Certified correlations of the spin-(3/2, ½) XX chain with single-ion anisotropy

Each cell n ∈ ℤ has spins aₙ and bₙ of lengths 3/2 and ½ (ħ = 1), and

H = Σₙ [aˣₙbˣₙ + aʸₙbʸₙ + bˣₙaˣₙ₊₁ + bʸₙaʸₙ₊₁ + (aᶻₙ)²].

Bound the mean of O = aˣₙaˣₙ₊₁ + aʸₙaʸₙ₊₁, averaged over n, in every ground state, and then other correlations.

Bounds, including those on probabilities, are rounded outwards (lower ones down, upper ones up). Widths and probabilities come from the printed bounds.

The spectrum of O runs from about −2.803 to about 2.803. A matrix-product state of bond dimension χ = 48 has energy at most U = −1.2167 per cell. A ground state of H is a trial state for H + tΣₙO, so if that operator's energy is at least L(t), then t⟨O⟩ ≥ L(t) − U.

For t = 0.25, that operator is the sum of the translates of

K = aˣ₁bˣ₁ + aʸ₁bʸ₁ + bˣ₁aˣ₂ + bʸ₁aʸ₂ + 0.5 (aᶻ₁)² + 0.5 (aᶻ₂)² + 0.25 (aˣ₁aˣ₂ + aʸ₁aʸ₂).

The sectors of K begin at −0.955 for total Sᶻ = ±½, −0.467 for ±3/2, 0.674 for ±5/2 and 2.25 for ±7/2. So ⟨O⟩ ≥ (−0.955 + 1.2167)/0.25 ≥ 1.046.

For t = −0.25, take

K = 0.3 (aˣ₁bˣ₁ + aʸ₁bʸ₁) + 0.7 (aˣ₂bˣ₂ + aʸ₂bʸ₂) + 0.7 (bˣ₁aˣ₂ + bʸ₁aʸ₂) + 0.3 (bˣ₂aˣ₃ + bʸ₂aʸ₃) + 0.1 (aᶻ₁)² + 0.8 (aᶻ₂)² + 0.1 (aᶻ₃)² − 0.125 (aˣ₁aˣ₂ + aʸ₁aʸ₂) − 0.125 (aˣ₂aˣ₃ + aʸ₂aʸ₃).

The lowest sectors of K begin at −1.7732 for total Sᶻ = ±½, −1.617 for ±3/2 and −1.294 for ±5/2. So ⟨O⟩ ≤ (−1.774 + 1.2167)/(−0.25) ≤ 2.230.

Averaged over translations, any state's density matrix on the consecutive sites a₁, b₁, a₂, b₂, a₃, b₃ (written a₁…b₃) has equal marginals on its first and last four spins. Minimizing the energy over all such matrices, at round values of t picked with hindsight from the optimization below, gives:

t | L(t) | ⟨O⟩
−1 | −3.513 | ≤ 2.297
−0.5 | −2.333 | ≤ 2.233
−0.2 | −1.6645 | ≤ 2.239
0.1 | −1.0987 | ≥ 1.180
0.2 | −0.9676 | ≥ 1.245
0.5 | −1.003 | ≥ 0.427

With t optimized for each side, and shown rounded, the interval closes as follows. Each row rests on separate certificates, which are not printed. Widths are fractions of the operator's spectral range.

best cluster tried of each length, by L(0) | L(0) | best t (lower, upper) | ⟨O⟩ | width | time
a₁b₁a₂ | −1.332 | 0.211, −0.704 | 1.069 to 2.526 | 26% | 0.07 s
a₁…b₂ | −1.332 | 0.211, −0.704 | 1.069 to 2.526 | 26% | 0.1 s
a₁…a₃ | −1.267 | 0.162, −0.314 | 1.261 to 2.215 | 17% | 0.3 s
a₁…b₃ | −1.267 | 0.1619, −0.3166 | 1.262 to 2.214 | 17% | 1 s

Without any U, a₁…b₃ allows −2.537 to 2.537; with U = −0.982 (χ = 1), 0.327 to 2.478; with U = −1.192 (χ = 2), 1.123 to 2.280.

The same method bounds other means. The last two columns, from the density matrix that gives L(0) and from the trial state, are uncertified.

operator | spectral range | proved on a₁…b₃ | width | at L(0) | trial state
aˣₙbˣₙ + aʸₙbʸₙ | 2 | −0.917 to −0.622 | 15% | −0.803 | −0.783
(aᶻₙ)² | 2 | 0.270 to 0.459 | 9.5% | 0.340 | 0.349
aᶻₙbᶻₙ | 1.5 | −0.179 to −0.033 | 9.7% | −0.109 | −0.101
aᶻₙaᶻₙ₊₁ | 4.5 | −0.123 to 0.013 | 3.0% | −0.051 | −0.034
aˣₙaˣₙ₊₁ + aʸₙaʸₙ₊₁ | 5.606 | 1.262 to 2.214 | 17% | 1.814 | 1.688
bᶻₙbᶻₙ₊₁ | 0.5 | −0.046 to 0.041 | 17% | −0.006 | −0.005
bˣₙbˣₙ₊₁ + bʸₙbʸₙ₊₁ | 1 | 0.172 to 0.285 | 11% | 0.236 | 0.220
aᶻₙbᶻₙ₊₁ | 1.5 | −0.080 to 0.043 | 8.2% | −0.020 | −0.008
aˣₙbˣₙ₊₁ + aʸₙbʸₙ₊₁ | 2 | −0.777 to −0.400 | 19% | −0.627 | −0.532

These averages over n have consequences. The spin aₙ has z component ±3/2 with mean probability 1.0 to 10.5%. The signs of ⟨aᶻₙaᶻₙ₊₁⟩, ⟨bᶻₙbᶻₙ₊₁⟩ and ⟨aᶻₙbᶻₙ₊₁⟩ stay open.